The best shape of cluster for the extended Hubbard model on the honeycomb lattice at n = 1

Spin-½ electrons move on an infinite two-dimensional lattice with sites A and B in each cell. Each cell's bonds, with the far end's cell offset in brackets, are A–B, B–A(1,0), B–A(0,1). Each site has three bonds.

  H = Σ_bonds [−t T_ij + V q_i q_j] + Σ_sites (U/2) q_i²,

with T_ij = Σ_σ (c†_iσ c_jσ + h.c.) and q_i = n_i − 1. Here t = 1, V = 1 and U = 8. There is n = 1 electron per site, and e is the ground-state energy per site.

Which of these clusters of six sites gives the highest lower bound on e? Sites are named by position, so B10 is site B of cell (1,0).
  (a) A00 B00 A01 B01 B10 A11
  (b) A00 B00 A01 B01 A10 A11
  (c) A00 B00 A01 B01 A10 B10
  (d) A01 B01 A02 B10 A11 B11
  (e) B00 A01 B01 A10 B10 A11

Bounds are rounded outwards (lower ones down, upper ones up). Gaps come from the printed numbers.

Averaging a ground state over the lattice's symmetries keeps its energy and gives equivalent terms equal means. All sites are equivalent. So if a cluster operator h has the same total coefficient, for each type of term, as one cell of H, then 2e = ⟨h⟩, which is at least the lowest level λ of h over all sectors of particle number and Sᶻ. Particle–hole symmetry makes a chemical potential unnecessary. A cluster's means refer to the lowest state of h, or to a mixture if there are several. A cell has three bonds, so with the sites numbered as listed, equal weights are:
cluster | bonds | shape | weight of a bond | of a site
(a) | 12 23 34 46 56 | path | 3/5 | 1/3
(b) | 12 23 25 34 46 | tree | 3/5 | 1/3
(c) | 12 23 25 34 56 | tree | 3/5 | 1/3
(d) | 12 23 25 45 56 | tree | 3/5 | 1/3
(e) | 12 14 23 36 45 56 | 6-ring | 1/2 | 1/3

Upper bounds come from trial states. Uncorrelated sites, filled at random so as to minimize just the on-site terms, have energy 0. A Hartree–Fock state (local spins up to 0.44, hardly any net spin) gives e ≤ −0.4103. Separate strips holding 11/12 of the bonds, in matrix-product states of bond dimension 120, give e ≤ −0.4384. A gap is the distance from a lower bound to −0.4384, relative to the energy 0.4384 gained over the uncorrelated sites.

N lists the particle numbers in one optimal mixture, with uncertified probabilities.
cluster | equal weights | optimized weights | gap | N | seconds
(a) | −1.0108 | −0.8503 | 94% | 6 | 0.3
(b) | −0.9162 | −0.6700 | 53% | 5 (0.05), 6 (0.90), 7 (0.05) | 0.6
(c) | −1.0029 | −0.6630 | 51% | 5 (0.073), 6 (0.854), 7 (0.073) | 0.6
(d) | −0.9006 | −0.6275 | 43% | 6 | 0.2
(e) | −0.8499 | −0.8499 | 94% | 6 | 0.2

Cluster (d) is best after optimization, while with equal weights (e) is best. More bonds do not settle it: (e) has 6, against 5 in (d). Reweighting helps (c) most, by 0.3399.

The weights of (a) round to
  h = −0.51(T_12 + T_56)/2 − 1.5(T_23 + T_46)/2 − 0.99 T_34 + 0.07(q_1² + q_5²)/2 + 2.63(q_2² + q_6²)/2 + 5.3(q_3² + q_4²)/2 + 0.43(q_1 q_2 + q_5 q_6)/2 + 1.51(q_2 q_3 + q_4 q_6)/2 + 1.06 q_3 q_4.
With 0, 1, 2, … electrons the lowest levels are about 11.00, 5.38, 1.68, −0.15, −1.53, −1.62, −1.701, −1.62, −1.53, −0.15, 1.68, 5.38, 11.00. The proved minimum gives e ≥ −1.7006/2 = −0.8503.

The weights of (c) round to
  h = −0.86 T_12 − 1.97(T_23 + T_25)/2 − 0.17(T_34 + T_56)/2 + 0.31 q_1² + 6.1 q_2² + 1.63(q_3² + q_5²)/2 − 0.04(q_4² + q_6²)/2 + 0.97 q_1 q_2 + 1.74(q_2 q_3 + q_2 q_5)/2 + 0.29(q_3 q_4 + q_5 q_6)/2.
The levels are about 11.00, 1.83, −0.22, −0.98, −1.312, −1.325, −1.326, −1.325, −1.312, −0.98, −0.22, 1.83, 11.00. The proved minimum gives e ≥ −1.3261/2 ≥ −0.6631. A separate certificate, not shown, has less rounded coefficients, and its own minimum over all particle numbers gives −0.6630.

For (d), h is the sum over rows of the coefficient times the average of the operators.
operators | equal share | mean at equal shares (uncertified) | optimized coefficient, rounded
T_ij, total −3:
  T_12, T_23, T_45, T_56 | 4/5 | 1.05 | −1.83
  T_25 | 1/5 | 0.63 | −1.17
q_i², total 8:
  q_1², q_3², q_4², q_6² | 2/3 | 0.13 | 0.56
  q_2², q_5² | 1/3 | 0.26 | 7.44
q_i q_j, total 3:
  q_1 q_2, q_2 q_3, q_4 q_5, q_5 q_6 | 4/5 | −0.11 | 3.01
  q_2 q_5 | 1/5 | −0.06 | −0.01
The levels are about 11.00, 4.54, −0.30, −0.74, −1.10, −1.17, −1.255, −1.17, −1.10, −0.74, −0.30, 4.54, 11.00. The proved minimum gives e ≥ −1.2550/2 = −0.6275. Equal weights let ⟨T_12⟩ exceed ⟨T_25⟩ by 0.42, and the optimum brings both to about 0.80.

The gap 0.1891 of (d) splits among the terms of H by the difference of their uncertified means:
term | coefficient per site | mean in the bound | in the best trial state | part of the gap
T_ij | −1.5 | 0.7998 | 0.5353 | 0.3968
q_i² | 4 | 0.1628 | 0.1030 | −0.2392
q_i q_j | 1.5 | −0.0527 | −0.0317 | 0.0315

Two shapes can share H, each adding its own λ. Pairing (d) with (a), (b), (c) or (e) gains nothing at this precision.

Result: −0.6275 ≤ e ≤ −0.4384, a gap of 43%. The lower bound comes from cluster (d), as worked above. The best mean-field energy found, −0.4103, is too high by 0.0281 to 0.2172.

With U and V tripled, the optimized bounds become (a) −0.3232, (b) −0.2171, (c) −0.2138, (d) −0.2038 and (e) −0.3230, so the lead is unchanged.